Bounds on the spin states of a square-planar d⁴ complex

The cluster has seven orbitals and eight electrons, with model parameters in eV:
- ion A: orbitals xz, yz, xy, z² and x²−y² at ε = −18.4, with x²−y² raised by 1; U = 8, J = 0.8
- ligand L: orbitals z² and x²−y² at ε = 0; no interaction
Each atom has Σ εᵢnᵢ + U Σ nᵢ↑nᵢ↓, plus Kanamori's (U − 5J/2)nᵢnⱼ − 2J Sᵢ·Sⱼ + J(c†ᵢ↑c†ᵢ↓cⱼ↓cⱼ↑ + h.c.) for each pair of its orbitals. The hopping −t Σσ (c†ᵢσ cⱼσ + h.c.) has t = 1.2 for A(z²)–L(z²); t = 2.04 for A(x²−y²)–L(x²−y²). Ligand orbitals are named after the d orbitals whose symmetry they share.

E(S) is this finite model's lowest energy with total spin S, measured from −40 eV, the rounded minimum without hopping. Which spin is lowest, and how much of the Hilbert space does a proof need?

Bounds are rounded outwards (lower ones down, upper ones up, after a tiny safety margin that can shift even round values). Unless stated otherwise, differences and percentages come from the printed numbers.

Write n(s) for an atom with n electrons and spin s. The atomic multiplets used below are
- A: 4(2) at −40; 4(1) at −36.8 and −35.881; 4(0) at −35.2 and −34.281; 5(5/2) at −35; 5(3/2) at −31.481, −31, −29.4 and −28.919; 5(1/2) at −29.081, −28.6, −27 and −26.519
- L: 0 for any filling

Sort the states of spin S into classes by the multiplet on each atom. If a state's parts have lengths xₖ, then ⟨H⟩ ≥ Σ fₖxₖ² − 2Σ τₖₗxₖxₗ, where fₖ is class k's atomic energy and τₖₗ, for l < k, is the norm of the hopping between two classes. So this comparison matrix's lowest eigenvalue bounds E(S) from below. H also conserves the parity of the electron count in each of {A(z²), L(z²)}, {A(x²−y²), L(x²−y²)}, A(xz), A(yz) and A(xy), so each parity sector can have its own matrix, and E(S) is at least the least of their bounds. Numerically a lowest state lies in (even, even, even, even, even) for S = 0, (even, even, even, odd, odd) for S = 1 and (odd, even, odd, odd, odd) for S = 2. There the matrix has 29 classes for S = 0, 23 classes for S = 1 and 10 classes for S = 2, of which the table lists the main ones.

class | A L | f | τ to earlier rows, S = 0 | τ to earlier rows, S = 1 | τ to earlier rows, S = 2 | x² at the bound, S = 2 | true weight
1 | 4(2) 4(0) | 0 | no such state | no such state | – | 0.829 | 0.834
2 | 4(1) 4(0) | 3.2 | no such state | – | no such state | – | –
3 | 4(1) 4(0) | 4.119 | no such state | – | no such state | – | –
4 | 4(0) 4(0) | 4.8 | – | no such state | no such state | – | –
5 | 5(5/2) 3(1/2) | 5 | no such state | no such state | 2.23 to 1 | 0.120 | 0.119
6 | 4(0) 4(0) | 5.719 | – | no such state | no such state | – | –
7 | 5(3/2) 3(1/2) | 8.519 | no such state | 0.925 to 2, 1.03 to 3 | 1.13 to 1 | 0.014 | 0.013
8 | 5(3/2) 3(1/2) | 9 | no such state | 2.36 to 2 | 1.82 to 1 | 0.031 | 0.029
9 | 5(3/2) 3(1/2) | 10.6 | no such state | 2.02 to 3 | no such state | – | –
10 | 5(1/2) 3(1/2) | 10.919 | 1.13 to 4, 1.26 to 6 | 0.654 to 2, 0.727 to 3 | no such state | – | –
11 | 5(3/2) 3(1/2) | 11.081 | no such state | 0.324 to 2, 0.396 to 3 | 0.397 to 1 | 0.001 | 0.001
12 | 5(1/2) 3(1/2) | 11.4 | 2.88 to 4 | 1.67 to 2 | no such state | – | –
13 | 5(1/2) 3(1/2) | 13 | 2.47 to 6 | 1.43 to 3 | no such state | – | –
14 | 5(1/2) 3(1/2) | 13.481 | 0.397 to 4, 0.485 to 6 | 0.229 to 2, 0.280 to 3 | no such state | – | –
the rest | … | … | … | … | … | 0.005 | 0.004

With their entries unrounded, the whole matrices' lowest eigenvalues are at least 3.3882, 1.7455 and −1.3668. Next, keep all states below a cut in f. Alone they give an upper bound. Keeping their coupling to the rest, whose own block is replaced by floors from its comparison matrix, gives a lower bound. For S = 2 the cuts keep 1, 5, 7, 35 and 55 of 140 states. The last row is a verified diagonalization, and the others took 2.8 s in all.

method | E(0) | E(1) | E(2)
classes by charge alone | ≥ 3.177 | ≥ 1.404 | ≥ −1.618
classes by multiplet | ≥ 2.810 | ≥ 0.670 | ≥ −1.762
classes by multiplet and parity | ≥ 3.388 | ≥ 1.613 | ≥ −1.367
cut at 1 eV | ≥ 3.388 | ≥ 1.613 | [−1.367, 0.001]
cut at 3 eV | ≥ 3.388 | ≥ 1.613 | [−1.367, 0.001]
cut at 6 eV | [3.388, 4.801] | [1.613, 3.201] | [−1.367, −0.853]
cut at 10 eV | [3.388, 4.801] | [1.694, 2.184] | [−1.367, −1.254]
cut at 16 eV | [3.388, 3.527] | [1.749, 1.906] | [−1.348, −1.265]
all states | [3.4306, 3.4307] | [1.8051, 1.8052] | [−1.3429, −1.3428]

For S = 2 the multiplet bound in the sector shown misses the last row's upper end by 0.024 eV, or 1.8% of |E(2)|, which measures the gain from hopping. Making the true state's couplings between classes all negative accounts for 13% of the unrounded slack; that part is interference around loops of classes. Finer classes needn't help: for S = 0, 1 and 2, splitting the charge classes by multiplet lowers the bound. The ground state is a quintet, as the same diagonalization puts the spins not shown at or above 4.74 eV, and the triplet is 3147.9 to 3148.1 meV higher. Given its upper bound, the rows down to classes by charge alone already exclude the other spins shown.

With every hopping scaled, the bound by multiplet and parity and a numerical eigenvector give these brackets.

factor | E(0) | E(1) | E(2) | width/|E(2)|
0.25 | [4.70736, 4.70752] | [3.092, 3.104] | [−0.09497, −0.09483] | 0.15%
0.5 | [4.4340, 4.4365] | [2.776, 2.825] | [−0.3704, −0.3683] | 0.57%
1.5 | [1.733, 1.946] | [−0.098, 0.308] | [−2.800, −2.711] | 3.3%
2 | [−0.448, 0.118] | [−2.200, −1.529] | [−4.538, −4.335] | 4.7%